Onsager's bound for 8 line charges in a round harmonic trap

8 classical line charges (or point vortices) move in a plane, each of charge q = 1. A pair at distance r has the energy −qq′ ln r, and the trap gives each particle ρ²/2, where ρ is its distance from the centre. A charge 5 of the same sign is fixed at the centre. Enclose the lowest energy E₀.

Bounds are rounded outwards (lower ones down, upper ones up). Gaps come from the printed bounds.

Onsager's idea is to smear each charge over a disc of radius a. By Newton's theorem that can only lower the repulsions, and it adds the self-energy q²(1/8 − ½ ln a). The result is a charged fluid, whose energy is convex in its density, so it can't lie below the fluid's equilibrium.

The fluid. A layer that encloses the charge y balances at ρ² = y, and adds (y/2)(1 − ln y) per unit charge, whose integral is y²(3/8 − ¼ ln y). Here y runs from 5 to 13, so ρ runs from 2.2361 to 3.6056 and the energy is −44.3101.

Smearing also raises a particle's trap energy by (1/4)qa². The two costs are least at a² = q, when the disc has the fluid's density, and then total q²(3/8 − ½ ln a). So a = 1, and with the unrounded a each particle costs 0.375. Subtracting 3.0000 gives E₀ ≥ −47.311.

The best of 300 numerical descents gives −47.311 ≤ E₀ ≤ −47.080. Its particles lie at these ρ:
fluid | crystal | 2a | median distance to the nearest particle
2.24–3.61 | 8 at 2.92 | 2.00 | 2.23

No two discs overlap in it, so the whole gap is the smeared crystal's energy above the fluid's. Relative to Σq² = 8, the gap is 2.9%. Other shapes, each at its best size, do no better:
smearing | lower bound | gap
hollow rings | −47.697 | 7.7%
Gaussian clouds | −47.465 | 4.8%